Testing a trial state with one node for a quartic double well

A particle on the line has H = −d²/dx² + V with V = 2x⁴ + 4x³ + x² − 2x (ħ²/2m = 1). E₀ < E₁ < … are its levels. The state ψ = xφ with φ = e^(−x²) has as many nodes as the eigenfunction of E₁, and mean energy C. Prove or refute the claim E₁ ≤ C.

Bounds are rounded outwards (lower ones down, upper ones up), and C is rounded towards E₁. Gaps and percentages come from the rounded numbers as printed.

The variational principle covers the trial state only if it is orthogonal to the exact lowest state. Here ψ′/φ = 1 − 2x². Averaging over the normalized φ², x is Gaussian with mean 0 and variance 1/4, so ⟨x²⟩ = 1/4, ⟨x³⟩ = 0, ⟨x⁴⟩ = 3/16, ⟨x⁵⟩ = 0 and ⟨x⁶⟩ = 15/64. Then
  norm = ⟨x²⟩ = 1/4
  kinetic = ⟨4x⁴ − 4x² + 1⟩ = 3/4 − 1 + 1 = 3/4
  potential = ⟨2x⁶ + 4x⁵ + x⁴ − 2x³⟩ = 15/32 + 3/16 = 21/32
so C = (3/4 + 21/32)/(1/4) = 45/8 > 5.62.

Let ξ = P exp(−∫W dx) have one node. States that vanish at ξ's node form a subspace of codimension one, on which Barta's argument works on each side, so E₁ ≥ inf U with U = Hξ/ξ = V + W′ − W² + (2WP′ − P″)/P. W is chosen to cancel the pole, and primes mean d/dx. Take P = x + 1/4 and W = 3x/2 + 3/8. Then
  2WP′ − P″ = 3x + 3/4 = 3(x + 1/4)
  V + W′ − W² = 2x⁴ + 4x³ − 5x²/4 − 25x/8 + 87/64
  U = 2x⁴ + 4x³ − 5x²/4 − 25x/8 + 279/64
  U − 17/6 = 2x⁴ + 4x³ − 5x²/4 − 25x/8 + 293/192 = 2(x² + x − 5/6)² + (1/12)(x + 5/4)² + 1/144 ≥ 0
so E₁ ≥ 17/6 > 2.83.

A second Ritz value is always an upper bound. Take φ = e^(−(x + 1/3)²) and the orthogonal χ = (x + 1/3)φ. Matrix elements are taken as (g, Hh) = ∫(g′h′ + Vgh). Averaging over the normalized φ², x is Gaussian with mean −1/3 and variance 1/4, so ⟨x⟩ = −1/3, ⟨x²⟩ = 13/36, ⟨x³⟩ = −31/108, ⟨x⁴⟩ = 475/1296, ⟨x⁵⟩ = −1591/3888 and ⟨x⁶⟩ = 27739/46656. Then
  (φ, Hφ) = ⟨2x⁴ + 4x³ + 5x² + 2x/3 + 4/9⟩ = 475/648 − 31/27 + 65/36 − 2/9 + 4/9 = 1045/648
  (φ, Hχ) = ⟨2x⁵ + 14x⁴/3 + 19x³/3 + 7x²/3 − 4x/3 − 14/27⟩ = −1591/1944 + 3325/1944 − 589/324 + 91/108 + 4/9 − 14/27 = −17/108
  (χ, Hχ) = ⟨2x⁶ + 16x⁵/3 + 71x⁴/9 + 40x³/9 − 23x²/9 − 62x/27 + 49/81⟩ = 27739/23328 − 1591/729 + 33725/11664 − 310/243 − 299/324 + 62/81 + 49/81 = 2773/2592
  ‖χ‖² = ⟨x² + 2x/3 + 1/9⟩ = 13/36 − 2/9 + 1/9 = 1/4
The Ritz values solve (E − 1045/648)(E − 2773/648) = 289/2916, so E₀ ≤ 1909/648 − √((4/3)² + 289/2916) < 1.58 and E₁ ≤ 1909/648 + √((4/3)² + 289/2916) < 4.32. That is less than C, so the claim is true here.

So 2.83 ≤ E₁ ≤ 4.32, a gap of 55% of the spacing E₁ − E₀ (2.72). Numerically (uncertified) E₁ ≈ 4.130. On the same scale the lower bound misses it by 48%, and the upper by 7.0%.